Three strictly correlated electrons in a dot of 14 squares

In the continuous plane, the density ρ is constant on unit squares, listed with their lowest corners: A (1,0) 0.3, B (1,1) 0.4, C (0,2) 0.3, D (1,2) 0.4, E (2,2) 0.3, F (1,3) 0.2, G (2,3) 0.2, H (3,3) 0.2, J (4,3) 0.1, K (5,3) 0.1, L (6,3) 0.1, M (1,4) 0.2, P (2,4) 0.1, Q (5,4) 0.1. Pairs at distance d repel with w = 1/d. V is the least mean repulsion of any plan, a joint distribution of the 3 positions with density ρ.

Bounds on V are rounded outwards (lower ones down, upper ones up). Gaps come from the printed numbers.

With ∫rρ = (6.8, 8.2) and ∫r²ρ = 48.800, the mean d² of a pair is at most (48.800 − 113.48/3) ≈ 10.97, which would need a fixed centre of mass. As w is falling and convex in d², V ≥ 0.905.

A plan on cell centres becomes a continuous one, with the same distances, when all particles slide together across their cells. This one gives V ≤ 1.233:
probability | cells | d² | repulsion, rounded
0.2 | ADH | 4, 13, 5 | 0.5000 + 0.2774 + 0.4472 = 1.2246
0.1 | ADP | 4, 17, 5 | 0.5000 + 0.2425 + 0.4472 = 1.1897
0.1 | BCG | 2, 5, 5 | 0.7071 + 0.4472 + 0.4472 = 1.6015
0.1 | BEM | 2, 9, 5 | 0.7071 + 0.3333 + 0.4472 = 1.4876
0.1 | BFJ | 4, 13, 9 | 0.5000 + 0.2774 + 0.3333 = 1.1107
0.1 | BFK | 4, 20, 16 | 0.5000 + 0.2236 + 0.2500 = 0.9736
0.1 | CEM | 4, 5, 5 | 0.5000 + 0.4472 + 0.4472 = 1.3944
0.1 | CEQ | 4, 29, 13 | 0.5000 + 0.1857 + 0.2774 = 0.9631
0.1 | DGL | 2, 26, 16 | 0.7071 + 0.1961 + 0.2500 = 1.1532

For a lower bound, take any plan and round each coordinate up or down at random, independently and without bias, to a mesh of spacing h. That adds a variance of h²/6 on average, so if w″ ≤ κ the repulsion rises by at most κh²/6 for each pair and axis, or κh² in all. Lowering 1/d to (3c² − d²)/(2c³) for d < c makes κ = 2/c³. Whatever the plan, each cell's weight goes equally to its corners, giving node occupations m. So for any potential u on the nodes, the rounded plan costs at least the mesh bound, Σmu + min(repulsion − Σu), minimized over all their configurations. For h = 1 and c = 2.5, with an optimal u rounded:
y = 0, x = 1, 2: m = 0.075, 0.075; u = 0.273, 0.295
y = 1, x = 1, 2: m = 0.175, 0.175; u = 0.423, 0.482
y = 2, x = 0, 1, 2, 3: m = 0.075, 0.275, 0.275, 0.075; u = 0.404, 0.566, 0.625, 0.504
y = 3, x = 0, 1, 2, 3, 4, 5, 6, 7: m = 0.075, 0.225, 0.275, 0.175, 0.075, 0.05, 0.05, 0.025; u = 0.356, 0.555, 0.635, 0.564, 0.374, 0.214, 0.092, 0.01
y = 4, x = 1, 2, 3, 4, 5, 6, 7: m = 0.1, 0.175, 0.125, 0.075, 0.075, 0.075, 0.025; u = 0.441, 0.529, 0.458, 0.306, 0.186, 0.074, 0
y = 5, x = 1, 2, 3, 5, 6: m = 0.05, 0.075, 0.025, 0.025, 0.025; u = 0.28, 0.327, 0.281, 0.123, 0.041
Rounded down, Σmu is 1.3511 and the minimum is −0.3112, with particles at (1, 2), (2, 3) and (5, 4).

Finer meshes, with upper bounds from sliding plans across cells of side h (the best of which stands for V in gap/V), give
h | nodes | c | mesh bound | κh², rounded up | V ≥ | V ≤ | gap/V | time
1 | 28 | 2.5 | 1.039 | 0.128 | 0.911 | 1.233 | 28% | 0.02 s
1/2 | 83 | 2.2 | 1.101 | 0.047 | 1.054 | 1.166 | 9.7% | 0.1 s
1/3 | 166 | 2.1 | 1.116 | 0.024 | 1.092 | 1.154 | 5.4% | 0.5 s
1/4 | 277 | 2 | 1.126 | 0.016 | 1.110 | 1.150 | 3.5% | 3 s

Averages over the finest plan (uncertified):
one electron in | the others' centre | nearest neighbour
A, around (1.5, 0.5) | (2.2, 3.2) | 2.2
B, around (1.5, 1.5) | (2.9, 3.5) | 2.0
C, around (0.5, 2.5) | (2.9, 3.0) | 2.0
D, around (1.5, 2.5) | (2.5, 2.6) | 2.0
E, around (2.5, 2.5) | (1.9, 3.3) | 1.9
F, around (1.5, 3.5) | (3.2, 2.5) | 2.0
G, around (2.5, 3.5) | (2.2, 2.1) | 2.0
H, around (3.5, 3.5) | (1.4, 1.9) | 2.3
J, around (4.5, 3.5) | (1.5, 2.4) | 3.0
K, around (5.5, 3.5) | (1.6, 2.7) | 3.8
L, around (6.5, 3.5) | (1.7, 2.7) | 4.3
M, around (1.5, 4.5) | (2.0, 2.1) | 2.3
P, around (2.5, 4.5) | (1.4, 1.8) | 2.3
Q, around (5.5, 4.5) | (1.5, 2.3) | 3.8